Stark shift of 2-bromophenol at 60 kV/cm

Treat 2-bromophenol (SMILES Oc1ccccc1Br), with the dihedral C(also bonded to Br and C)–C–O–H near 0°, as a rigid rotor with principal axes a, b and c, ignoring nuclear spin and any torsion or inversion (whose tunnelling can average away a component of a real dipole). Its calculated dipole (B3LYP/def2-SVPD) is 0.5 D along the a axis and 0.85 D along the b axis. With no angular momentum about the field, a state is a function of the field's direction n = (x, y, z) in the frame (a, b, c). In GHz, with its rounded rotational constants, a coupling of 0.5034 per D·kV/cm and L = −i n×∇ on the unit sphere,

H = 2.89 L_x² + 0.976 L_y² + 0.73 L_z² − 15.1x − 25.7y.

Bound its lowest eigenvalue E, and how well 60 kV/cm orients the dipole. All claims are about this model, not about experiment.

Bounds, including derived ones and any figure marked "at least", are rounded outwards (lower ones down, upper ones up), and the field term's minimum is rounded down. Gaps and percentages come from the printed bounds.

The field term alone gives E ≥ −29.8078. To use the kinetic energy, take Barta's bound E ≥ min Hψ/ψ with ψ = exp(k·n). The linear part of this local energy is (1.706k_x − 15.1)x + (3.62k_y − 25.7)y, when k_z = 0, and the rest is −2.89(n×k)_x² − 0.976(n×k)_y² − 0.73(n×k)_z². Cancelling the linear part, with k ≈ (8.85, 7.1, 0), proves E ≥ −223, worse than before. The better choice k = (1.4, 1.95, 0) has

Hψ/ψ ≈ −12.712x − 18.641y − 2.776x² + 3.986xy − 1.431y² − 12.902z².

Add 12.91(x² + y² + z² − 1), which is zero, and complete the squares:

10.13(x + 0.1967y − 0.6272)² + 11.09(y − 0.7279)² + 0.007815z² − 22.771.

Done in exact fractions, this gives E ≥ −22.78.

From above, k = (1.9, 2.6, 0) has |⟨n⟩| = coth 2|k| − 1/(2|k|) = 0.844738, with |k| = 3.22025, and energy (0.844738/3.22025)(0.853·1.9² + 1.81·2.6² − 15.1·1.9 − 25.7·2.6). Hence E ≤ −21.03.

For a convergent ladder, keep the spherical harmonics up to J, and within the rest replace the field term by its minimum, about −29.8078. That lowers H and leaves only shell J + 1 coupled; higher shells lie above 0.73(J + 2)(J + 3) − 29.8078. At J = 0 the coupled levels solve E = −15.1²/[3(−28.10 − E)] − 25.7²/[3(−26.19 − E)], the rest of shell 1 lies at −25.94, and the bound is the least of all these.

J | lower | Ritz (upper) | gap/|E| | time
0 | −36 | 0 | 170% | 6 ms
1 | −32 | −15 | 80% | 6 ms
2 | −26.5 | −19.9 | 31% | 5 ms
3 | −22.3 | −21.0 | 6.1% | 6 ms
4 | −21.281 | −21.198 | 0.39% | 7 ms
5 | −21.2285 | −21.2235 | 0.024% | 10 ms
6 | −21.22596 | −21.22572 | 0.0011% | 9 ms
7 | −21.225860 | −21.225851 | 4.2×10⁻⁵% | 10 ms
8 | −21.225857 | −21.225856 | 4.7×10⁻⁶% | 20 ms

So the exponentials miss E by 7.3% from below and 0.92% from above, and the ladder passes them at J = 3 and J = 4. Second-order perturbation theory, −(15.1²/1.706 + 25.7²/3.62)/3 = −105.4, is too low by at least 84. Harmonic libration about the field, with quanta 6.597 and 11.96, gives half their sum less 29.8078, or −20.53, too high by at least 0.69. Taken alone, the dipole along a gives [−10.466, −10.465] and the dipole along b gives [−17.237, −17.236]; their sum is too low by at least 6.4.

E is concave in the field, and its slope against the relative field is −√(15.1² + 25.7²)⟨cos⟩, for the angle between dipole and field. At 59.4 and 60.6 kV/cm it is at least −20.97454 and −21.47742, against at most −21.22585 midway. So (−20.97454 + 21.22585)/0.01 ≤ √(15.1² + 25.7²)⟨cos⟩ ≤ (−21.22585 + 21.47742)/0.01, and for 2-bromophenol ⟨cos⟩ lies in [0.84310, 0.84398]. The last Ritz state has ⟨n⟩ = (0.487, 0.692, 0), uncertified, for a dipole along (0.507, 0.862, 0). The next eigenvalue of this H, 1.706 above E without a field, lies in [−14.53353, −14.53352] by the last row's matrices, which is 6.69232 to 6.69234 above it.

Gaps and ratios use the printed bounds unless stated. Intermediate decimals and uncertified values are each rounded from full precision. The comparisons with E use the table's best bounds, which are tighter than the worked exponentials'.